The vertical singlet–triplet gap of [4]radialene, by partitioning

[4]Radialene, C₈H₈, is the planar ring C(CH₂)–C(CH₂)–C(CH₂)–C(CH₂), numbered 1 to 4 in that order, with C5 on C1, C6 on C2, C7 on C3 and C8 on C4. The ring atoms lie on a circle in the yz plane, with z pointing from its centre to C1 and numbers increasing from +z towards +y, and outside bonds are radial (120° angles within substituents). Its bonds, and their symmetric copies, are C1–C2 = 1.50, C1–C5 = 1.34 and C–H = 1.09 Å. Ĥ is the Coulomb Hamiltonian of 8 π electrons (48 more are frozen) in 8 orbitals: π₁² π₂² π₃² π₄² of Hartree–Fock (RHF) in cc-pVDZ, and the 4 virtual π combinations closest to the STO-3G space. Its rounded integrals define a finite-basis problem, not the continuum one. Energies are in mEh, with totals counted from E(RHF) = −307.511 Eh. The Fock levels are π₁ −514, π₂ −371, π₃ −371, π₄ −297, π₅ 155, π₆ 293, π₇ 293 and π₈ 483. Percentages are uncertified weights of vectors in excitations i → a of the RHF determinant (only the largest are listed). The active orbitals are then relaxed to minimize the mean energy of the two states below (CASSCF), and keep their names.

Bound G = E(triplet) − E(singlet) between the lowest states of each spin in these orbitals (labels in D₂h), from growing sets of perturbatively selected configurations. Bounds are rounded outwards. Widths are taken from the printed bounds; other table entries, intermediate steps and diagnostics use unrounded values.

As an exception, the bounds on G come from the printed bounds on the two energies. The Ritz bound U is rounded up.

Each set starts from the heaviest configuration in its spin's lowest state, as found by an untimed diagonalization. The kept configurations give a Ritz bound U, with residual r. Replacing Ĥ's block among the others by anything smaller gives a lower bound, as a small Schur complement. Two choices are a flat floor q, and a scaled diagonal U + κ(D − U), with D each configuration's mean energy. The best q and κ are found from that whole block, and proved by Cholesky factorizations. For small r, the scaled bound is usually about U − e₂/κ, where e₂ = Σr²/(D − U) is the second-order correction.

The singlet (492 ¹Ag states) starts from RHF's occupations. Its largest second-order terms are 7.25 (π₃ π₄ → π₅ π₇), 7.25 (π₂ π₄ → π₅ π₆) and 7.05 (π₃² → π₇²). With a residual norm of 268.18 and q = 117, the flat bound is 59.90 − √(57.10² + 268.18²) ≈ −214.3.
kept | ms | U | ‖r‖ | q | flat bound | e₂ | κ | scaled bound | state that limits κ
1 | 76 | 2.9 | 268 | 117 | −214.3 | 91.2 | 0.19 | −198.4 | 35% π₄² → π₅²
6 | 83 | −25.5 | 257 | 141 | −221.6 | 73.1 | 0.34 | −177.8 | 10% π₁ π₄ → π₅²
16 | 81 | −64.4 | 193 | 145 | −193.8 | 34.2 | 0.40 | −146.6 | 23% π₂ π₃ π₄² → π₅² π₆ π₇
46 | 85 | −99.0 | 114 | 163 | −161.2 | 8.15 | 0.45 | −120.1 | 3.1% π₂² π₃² → π₅² π₈²
104 | 80 | −104.7 | 85.3 | 164 | −145.4 | 4.17 | 0.53 | −113.8 | 4.9% π₂² π₃² → π₅² π₈²
224 | 130 | −108.6 | 43.6 | 182 | −120.9 | 1.03 | 0.63 | −110.5 | 49% π₄ → π₅
With 104 kept, the scaled bound is 4.0 under the uncertified −109.846, and the flat one 36. Plain U − e₂ is no bound: with 1 kept it gives −88.3, above that −109.846.

The triplet (584 ³Ag states) starts from π₄ → π₅. Left outside is a state that is 25% π₁ → π₅, too low for a useful κ. With a residual norm of 251.82 and q = 98, the flat bound is 112.97 − √(14.97² + 251.82²) ≈ −139.3.
kept | ms | U | ‖r‖ | q | flat bound | e₂ | κ | scaled bound | state that limits κ
1 | 46 | 128.0 | 252 | 98 | −139.3 | – | – | – | 25% π₁ → π₅
6 | 94 | 77.8 | 239 | 223 | −102.5 | 73.6 | 0.26 | −80.7 | 21% π₃ π₄ → π₅ π₇
16 | 86 | 35.4 | 198 | 228 | −96.4 | 37.3 | 0.36 | −52.4 | 36% π₁ → π₅
49 | 98 | 18.3 | 166 | 260 | −83.2 | 24.2 | 0.45 | −36.1 | 16% π₁ → π₅
120 | 100 | −2.5 | 101 | 288 | −50.6 | 7.25 | 0.53 | −19.0 | 24% π₂ π₃ π₄² → π₅² π₆ π₇
264 | 220 | −9.4 | 59.5 | 309 | −24.7 | 2.05 | 0.66 | −13.0 | 5.3% π₁ π₄ → π₅ π₈
With 120 kept, the scaled bound is 7.0 under the uncertified −12.034, and the flat one 39. Plain U − e₂ is no bound: with 6 kept it gives 4.2, above that −12.034. Ignoring the signs outside the kept 120, as Gershgorin's discs do, would cut κ from 0.53 to −0.35.

Factorizations show that no other symmetry of either spin in this space falls below its bound. Row by row, with the better lower bound, G lies in [−142.2, 326.4], [−55.2, 255.6], [12.0, 182.0], [62.9, 138.4], [85.7, 111.3] and [95.6, 101.1]. The last is [2.60, 2.76] eV, with a width of 5.6% of the uncertified |G| = 97.81 mEh. In this space the singlet is lower, as row 3 is the first to show.